⁷²Ni in the p3/2–f5/2–p1/2–g9/2 shell model with pairing and quadrupole forces, spin 0

⁷²Ni is modelled as 16 neutrons outside an inert ⁵⁶Ni core, in the finite basis of the orbits 1p3/2, 0f5/2, 1p1/2 and 0g9/2 at ε = 0, 0.8, 1.1 and 3.5 MeV. They interact only through pairing of time-reversed states, with G = 0.3 MeV (so that a J = 0 pair in one orbit gains (j + ½)G), and the force −0.1 MeV·(r₁r₂/b²)² P₂(cos θ₁₂) between distinct nucleons, for oscillator orbitals of length b. Bound E, the lowest of the 146 levels with spin I = 0 and either parity.

Bounds are rounded outwards (lower ones down, upper ones up). Gaps come from the printed numbers, and each set of other percentages is rounded to sum to 100%, counting any unlisted rest.

Some diagonal elements of the interaction V, in MeV:
f5/2–f5/2, J = 0, 2, 4: −1.36, −0.05, 0.23
f5/2–p1/2, J = 2, 3: −0.06, 0.28
f5/2–g9/2, J = 2…7: −0.47, −0.16, 0.13, 0.30, 0.22, −0.26
p1/2–p1/2, J = 0: −0.30
p1/2–g9/2, J = 4, 5: 0, 0
g9/2–g9/2, J = 0, 2, 4, 6, 8: −2.23, −0.48, −0.01, 0.36, 0.13
Between J = 0 pairs in p3/2, f5/2, p1/2, g9/2, V ≈ [−1.00, −0.83, −1.00, −0.95; −0.83, −1.36, −1.00, −1.16; −1.00, −1.00, −0.30, −0.67; −0.95, −1.16, −0.67, −2.23].

Average over all determinants of (p3/2)⁴ (f5/2)⁶ (p1/2)² (g9/2)⁴. Pair counts times means of the unrounded V are 6·0.0350 for p3/2–p3/2, 24·0.0200 for p3/2–f5/2, 8·0.2025 for p3/2–p1/2, 15·0.0326 for f5/2–f5/2, 12·0.1400 for f5/2–p1/2, 1·(−0.3000) for p1/2–p1/2 and 6·0.0481 for g9/2–g9/2, with a mean of 0 for the other 48 pairs. With Σε = 21, this centroid, taken without regard to spin, is 25.47.

H is the sum over 120 pairs of V + (ε₁ + ε₂)/15, whose lowest eigenvalues are at least −3.965 (J = 0⁺), −0.651 (J = 2⁺), −0.572 (J = 0⁺), −0.280 (J = 0⁺), −0.247 (J = 1⁺), −0.193 (J = 3⁻), −0.185 (J = 2⁻), −0.151 (J = 2⁺), −0.103 (J = 4⁻) and −0.092 (J = 4⁺). So E ≥ 120·(−3.965) ≥ −475.80. By Yang's bound one pair state holds at most 16·8/(2·22) = 32/11 pairs, so filling the multiplets gives E ≥ (32/11)·(−3.965) + (160/11)·(−0.651) + (32/11)·(−0.572) + (32/11)·(−0.280) + (96/11)·(−0.247) + (224/11)·(−0.193) + (160/11)·(−0.185) + (160/11)·(−0.151) + (288/11)·(−0.103) + (136/11)·(−0.092) ≥ −38.29.

Minimizing ⟨H⟩ over two-body density matrices that obey necessary conditions gives a lower bound. Coupled to good angular momentum, the matrix has 65 entries, with ⟨I²⟩ = 0. D, Q and G require ⟨O†O⟩ ≥ 0 for O = aa, a†a† and a†a, and T1 and T2 require ⟨O†O + OO†⟩ ≥ 0 for a†a†a† and a†a†a, in blocks labelled by the rank and parity of O. Where a row's optimum clearly violates a block not yet imposed, one is named.
conditions | blocks, largest size | E ≥ | gap | violated eigenvalue | time
D | 13, 6 | −287.89 | 5516% | G(1⁺): −23 | 30 ms
DQ | 26, 6 | −8.28 | 505% | G(1⁺): −2.2 | 50 ms
DG | 29, 9 | 13.74 | 110% | Q(2⁺): −0.44 | 0.1 s
DQG | 42, 9 | 18.67 | 22% | T2(3/2⁺): −0.22 | 0.1 s
+T1 | 63, 16 | 18.74 | 21% | T2(3/2⁺): −0.15 | 0.3 s
+T2 | 88, 50 | 19.71 | 3.2% | – | 1 s
From above, seniority 0 (15 states, 10 ms) gives 20.20 and diagonalization in the better parity sector (3,103 states, 0.4 s) gives 19.89. So 19.71 ≤ E ≤ 19.89 MeV, with the lower bound from the +T2 row, whose own certificate isn't printed. Gaps to that upper bound are shares of 5.58 MeV, the trial state's gain below the centroid.

In the trial state, the DQG certificate's squares make up its gap of 1.22 MeV (Q 77%, G 23%). Of its 16 G blocks, these matter most. Listed, from unrounded values, are the lowest eigenvalue at the DQ optimum, the MeV lost if the block is dropped, its squares' value in the trial state, and the main transitions in its leading square (where that is well determined).
block | eigenvalue | loss | value | transitions
(1⁺) | −2.16 | 0.24 | 0.02 | –
(3⁻) | −0.50 | 0.094 | 0.05 | 68% g9/2→p3/2, 25% g9/2→f5/2, 5% p3/2→g9/2
(2⁻) | −0.44 | 0.084 | 0.02 | 93% g9/2→f5/2, 7% f5/2→g9/2
(4⁻) | −0.75 | 0.050 | 0.07 | 31% g9/2→p1/2, 30% g9/2→p3/2, 24% g9/2→f5/2
(3⁺) | −1.21 | 0.046 | 0.06 | 89% g9/2→g9/2, 5% f5/2→f5/2
(5⁻) | −0.75 | 0.034 | 0.03 | 37% g9/2→f5/2, 31% g9/2→p1/2, 16% g9/2→p3/2
(2⁺) | −1.39 | 0.010 | 0.005 | 41% f5/2→p3/2, 30% p3/2→f5/2, 13% p1/2→f5/2

The orbits' occupations (uncertified), and the number of pairs in the fullest J = 0 state:
optimum | p3/2 | f5/2 | p1/2 | g9/2 | pairs
DQ | 3.07 | 4.92 | 0.92 | 7.10 | 10.62
DQG | 3.66 | 5.34 | 1.34 | 5.66 | 2.40
+T1 | 3.59 | 5.20 | 1.22 | 5.99 | 2.47
+T2 | 3.73 | 5.44 | 1.52 | 5.31 | 2.32
seniority 0 | 3.80 | 5.57 | 1.62 | 5.01 | 2.36
diagonalization | 3.76 | 5.50 | 1.52 | 5.21 | 2.35

The lowest level of each of these spins, with the same H, has these two lower bounds and upper bound:
I | DQG | +T2 | E ≤
0 | 18.67 | 19.71 | 19.89
2 | 18.79 | 19.85 | 22.40
4 | 19.08 | 20.25 | 23.36
6 | 19.54 | 20.98 | 23.28
8 | 20.21 | 22.02 | 23.34
10 | 21.18 | 23.39 | 25.36
These figures can't order I = 2 against I = 0. Above the I = 0 level, I = 6 lies at 1.09 to 3.57, I = 8 lies at 2.13 to 3.63 and I = 4 lies at 0.36 to 3.65 MeV, and I = 10 lies above it too.